Inner projections for two particles on a sphere, with dipolar repulsion

Two spin-½ fermions on the surface of a sphere in ℝ³ have H = −½(∇₁² + ∇₂²) + V, with V = 5/r³ along the chord r, for unit radius. E is the lowest level of symmetry ¹P°, whose states are functions of r times z₁ + z₂.

Bounds are rounded outwards (lower ones down, upper ones up). Gaps come from the printed numbers.

Write the state as f(r) times the free state with orbital momenta 0 and 1. On f, H = 1 + K + V, and means ⟨…⟩ have the weight r(4 − r²) on [0, 2]. Here Krᵏ = ¼k(k + 4) rᵏ − k² rᵏ⁻², so Kr = −1/r + (5/4)r and Kr² = −4 + 3r². Its levels are 0, 3, 8, … ⟨Krᵏ⟩ = 0 and ⟨r⟩ = 16/15 give ⟨r⁻¹⟩ = 4/3, ⟨r²⟩ = 4/3, ⟨r³⟩ = 64/35, ⟨r⁴⟩ = 8/3, ⟨r⁵⟩ = 256/63, ⟨r⁶⟩ = 32/5 and ⟨r⁷⟩ = 1024/99.

Schwarz's inequality gives V ≥ |g⟩⟨g|/⟨g²/V⟩ for any g. Choosing g = (K − ε)f makes this weaker repulsion solvable: it lifts as many of K's levels above ε as the quadratic form G = ⟨fg⟩ + ⟨g²/V⟩ has negative directions. Try f = 1, with Kf = 0 and 1/V = r³/5:
⟨r³f²⟩ = ⟨r³⟩ = 64/35.
So G = (64/175)ε² − ε, negative from 0 to 2.734. Hence E − 1 ≥ 2.734.

At ε = 2.877, one level must be lifted:
f = 1 − 8.9r + 19r²
g = 8.9/r − 78.877 + 14.4803r + 2.337r²
⟨fg⟩ ≈ ⟨8.9/r − 158.087 + 885.5856r − 1625.201r² + 254.3264r³ + 44.403r⁴⟩ ≈ −785.068
⟨g²/V⟩ ≈ ⟨15.842r − 280.8021r² + 1295.866r³ − 448.5453r⁴ − 31.7984r⁵ + 13.53618r⁶ + 1.092314r⁷⟩ ≈ 784.675.
G ≈ −0.393 < 0, so E − 1 ≥ 2.877. Bazley's projection on 1, 2, 4, 8 and 16 of K's eigenfunctions gives 2.734, 2.856, 2.8728, 2.87925 and 2.87951541.

Building f from the first n of 1, r, r², …, with Rayleigh–Ritz in r, r², r³, …, encloses E − 1. Gaps are relative to V's shift of this level, about 2.88.
n | lower | upper | gap | time
2 | 2.73 | 2.92 | 6.6% | 10 ms
3 | 2.877 | 2.890 | 0.45% | 10 ms
4 | 2.8778 | 2.8806 | 0.097% | 30 ms
6 | 2.87938 | 2.87957 | 0.0066% | 50 ms
8 | 2.879512 | 2.879525 | 0.00045% | 60 ms
12 | 2.87951554 | 2.87951575 | 7.3×10⁻⁶% | 60 ms
16 | 2.8795156478 | 2.8795156534 | 1.9×10⁻⁷% | 0.12 s
So 3.8795156478 ≤ E ≤ 3.8795156534.